The low levels of He₂H₃⁶⁺ as an evenly spaced chain

Nuclei 1–5, of charges 2, 1, 1, 1, 2, are fixed on the z axis at 0, 0.6, 1.2, 1.8 and 2.4. An electron in ℝ³, at distances r₁, …, r₅ from them, has H = −½Δ − 2/r₁ − 1/r₂ − 1/r₃ − 1/r₄ − 2/r₅ in atomic units. Which levels lie below −2.31125, and in what order?

Bounds are rounded outwards (lower ones down, upper ones up). Gaps come from the printed bounds.

The point group D∞h makes the sites within {1,5} and {2,4} equivalent. Sectors with axial angular momentum 0, 1, 2 are σ, π, δ, and g or u is the parity; πu and πg are 2-fold. The second level of σg is called 2σg. One s orbital on each of the 5 sites spans 3×σg and 2×σu, and the 15 p orbitals span 2×σg, 3×σu, 3×πu and 2×πg.

The table gives the distances Rᵢⱼ and, from their unrounded values, the potential of the other charges Zⱼ and ⟨H⟩ (rounded up) in each nucleus's own 1s orbital.
site | to 1 | to 2 | to 3 | to 4 | to 5 | Σ Zⱼ/Rᵢⱼ | 1s energy
1 | 0 | 0.6 | 1.2 | 1.8 | 2.4 | 3.89 | −5.53
2 | 0.6 | 0 | 0.6 | 1.2 | 1.8 | 6.94 | −4.78
3 | 1.2 | 0.6 | 0 | 0.6 | 1.2 | 6.67 | −4.89

By Birman–Schwinger, the levels below −(2.15)²/2 are as many as the eigenvalues above 2.15 of Σ ZᵢPᵢₙ/n, where Zᵢ is site i's charge and Pᵢₙ projects on its shell n of Sturmians (hydrogen orbitals with exponent 2.15) in the inner product of −½Δ + 2.31125. Past shell N, replacing 1/n by 0 can only lower that count, and by 1/(N+1) only raise it. The larger count is finite once 7/(N+1) < 2.15, from N = 3 on. Interval arithmetic gives these numbers of levels in each sector, and of states in all:
N | σg | σu | πu | πg | others | states | time
2 | ≥1 | ≥1 | ≥0 | ≥0 | ≥0 | ≥2 | 9 ms
3 | 2–4 | 1–3 | 1 | 0–1 | 0 | 5–11 | 20 ms
4 | 3 | 1–3 | 1 | 0–1 | 0 | 6–10 | 30 ms
6 | 3 | 2 | 1 | 1 | 0 | 9 | 30 ms
Once angular momentum 3 has no level, the centrifugal term empties all higher ones. So exactly 9 states, not counting spin, lie below −2.31125.

Moving the exponent from 2.15 until a count changes encloses each level E.
level | N=4 (60 ms) | N=8 (90 ms) | N=20 (1.1 s) | functions | last gap/(−E)
1σg | [−6.74, −6.23] | [−6.608, −6.554] | [−6.5915, −6.5875] | 530 | 0.06%
2σg | [−4.58, −3.19] | [−4.23, −4.06] | [−4.176, −4.163] | 530 | 0.3%
3σg | [−2.90, −2.46] | [−2.768, −2.718] | [−2.7525, −2.7494] | 530 | 0.1%
1σu | [−6.12, −5.06] | [−5.84, −5.71] | [−5.8014, −5.7925] | 520 | 0.2%
2σu | [−2.88, −1.86] | [−2.567, −2.493] | [−2.5478, −2.5453] | 520 | 0.1%
1πu | [−3.53, −3.30] | [−3.482, −3.471] | [−3.47964, −3.47942] | 480 | 0.006%
1πg | [−2.74, −2.14] | [−2.617, −2.586] | [−2.60970, −2.60904] | 470 | 0.03%
Of 17 pairs of levels in different sectors, these columns order 13, 17 and 17. N = 20 proves 1σg < 1σu < 2σg < 1πu < 3σg < 1πg < 2σu.

The first excitation, to 1σu, costs between 0.786 and 0.799.

With all lengths times 2, N = 20 gives 1σg in [−4.17, −4.15], 1σu in [−4.092, −4.066], 2σg in [−3.492, −3.473], 1πu in [−2.39228, −2.39182], 3σg in [−1.9576, −1.9542], 1πg in [−2.0993, −2.0977] and 2σu in [−2.754, −2.731]. So on the way 1πu crosses 2σu, 3σg crosses 1πg, 3σg crosses 2σu and 1πg crosses 2σu.